A Coulomb centre in an anisotropic trap

(a) A particle in three dimensions has H = p₁² + (1/4)p₂² + 4p₃² − 2/r + z², with ħ = 1 and momenta p₁, p₂, p₃ along x, y, z. Enclose its lowest energy E₀.
(b) As in (a), with H = p₁² + (1/4)p₂² + 4p₃² − 2/r + x²/4 + z².

Bounds are rounded outwards (lower ones down, upper ones up). Gaps and percentages come from the rounded numbers as printed.

(a) Split the coefficient of pᵢ² as sᵢ² + tᵢ². Expanding Σ‖(sᵢ∂ᵢ + κxᵢ/r)ψ‖² ≥ 0 gives Σsᵢ²pᵢ² ≥ (κ/r)Σsᵢ(1 − xᵢ²/r²) − κ², and the last sum is at least that of the two smallest sᵢ, so κ can be set to cancel the Coulomb term. The rest of each kinetic term goes to the trap, as t²p² + w²x² ≥ tw.

All of the kinetic energy: s = (1, 1/2, 2) needs κ = 2/(1/2 + 1) = 4/3, so E₀ ≥ −16/9 > −1.78.

One share for all axes: s = (12/13, 6/13, 24/13) leaves t = (5/13, 5/26, 10/13), and needs κ = 2/(6/13 + 12/13) = 13/9, so E₀ ≥ −169/81 + 10/13 = −1387/1053 > −1.32.

A share for each axis: s = (1, 1/2, 6/5) leaves t = (0, 0, 8/5), and needs κ = 2/(1/2 + 1) = 4/3, so E₀ ≥ −16/9 + 8/5 = −8/45 > −0.18.

A radial state sees the averages over the axes, (7/4)(−∇² + V) with V = 4r²/21 − 8/(7r); call the bracket's lowest level ε. Take ψ = (1 + 3r/2)φ with φ = e^(−3r/2), so that ψ′/φ = −9r/4. Averaging over the normalized φ², ⟨rⁿ⁺¹⟩/⟨rⁿ⟩ = (n + 3)/3, so ⟨1/r⟩ = 3/2, ⟨r⟩ = 1, ⟨r²⟩ = 4/3, ⟨r³⟩ = 20/9 and ⟨r⁴⟩ = 40/9. Then
  norm = ⟨9r²/4 + 3r + 1⟩ = 3 + 3 + 1 = 7
  kinetic = ⟨81r²/16⟩ = 27/4
  potential = ⟨3r⁴/7 + 4r³/7 + 4r²/21 − 18r/7 − 24/7 − 8/(7r)⟩ = 40/21 + 80/63 + 16/63 − 18/7 − 24/7 − 12/7 = −30/7
and ε ≤ (27/4 − 30/7)/7 = 69/196 < 0.36. Hence, from the unrounded value, E₀ ≤ (7/4)ε ≤ 69/112 < 0.62.

So −0.18 ≤ E₀ ≤ 0.62, a gap of 40% of the kinetic energy (2.02). Numerically (uncertified) E₀ ≈ 0.381. On the same scale the lower bounds −1.78, −1.32 and −0.18 miss it by 107%, 84% and 28%, and the upper by 12%.

(b) All of the kinetic energy: s = (1, 1/2, 2) needs κ = 2/(1/2 + 1) = 4/3, so E₀ ≥ −16/9 > −1.78.

One share for all axes: s = (12/13, 6/13, 24/13) leaves t = (5/13, 5/26, 10/13), and needs κ = 2/(6/13 + 12/13) = 13/9, so E₀ ≥ −169/81 + 5/26 + 10/13 = −2369/2106 > −1.13.

A share for each axis: s = (24/25, 1/2, 6/5) leaves t = (7/25, 0, 8/5), and needs κ = 2/(1/2 + 24/25) = 100/73, so E₀ ≥ −10000/5329 + 7/50 + 8/5 > −0.14.

A radial state sees the averages over the axes, (7/4)(−∇² + V) with V = 5r²/21 − 8/(7r); call the bracket's lowest level ε. Take ψ = (1 + 2r)φ with φ = e^(−5r/3), so that ψ′/φ = 1/3 − 10r/3. Averaging over the normalized φ², ⟨rⁿ⁺¹⟩/⟨rⁿ⟩ = 3(n + 3)/10, so ⟨1/r⟩ = 5/3, ⟨r⟩ = 9/10, ⟨r²⟩ = 27/25, ⟨r³⟩ = 81/50 and ⟨r⁴⟩ = 729/250. Then
  norm = ⟨4r² + 4r + 1⟩ = 108/25 + 18/5 + 1 = 223/25
  kinetic = ⟨100r²/9 − 20r/9 + 1/9⟩ = 12 − 2 + 1/9 = 91/9
  potential = ⟨20r⁴/21 + 20r³/21 + 5r²/21 − 32r/7 − 32/7 − 8/(7r)⟩ = 486/175 + 54/35 + 9/35 − 144/35 − 32/7 − 40/21 = −451/75
and ε ≤ (91/9 − 451/75)/(223/25) = 922/2007 < 0.46. Hence, from the unrounded value, E₀ ≤ (7/4)ε ≤ 3227/4014 < 0.81.

So −0.14 ≤ E₀ ≤ 0.81, a gap of 43% of the kinetic energy (2.20). Numerically (uncertified) E₀ ≈ 0.525. On the same scale the lower bounds −1.78, −1.13 and −0.14 miss it by 105%, 75% and 30%, and the upper by 13%.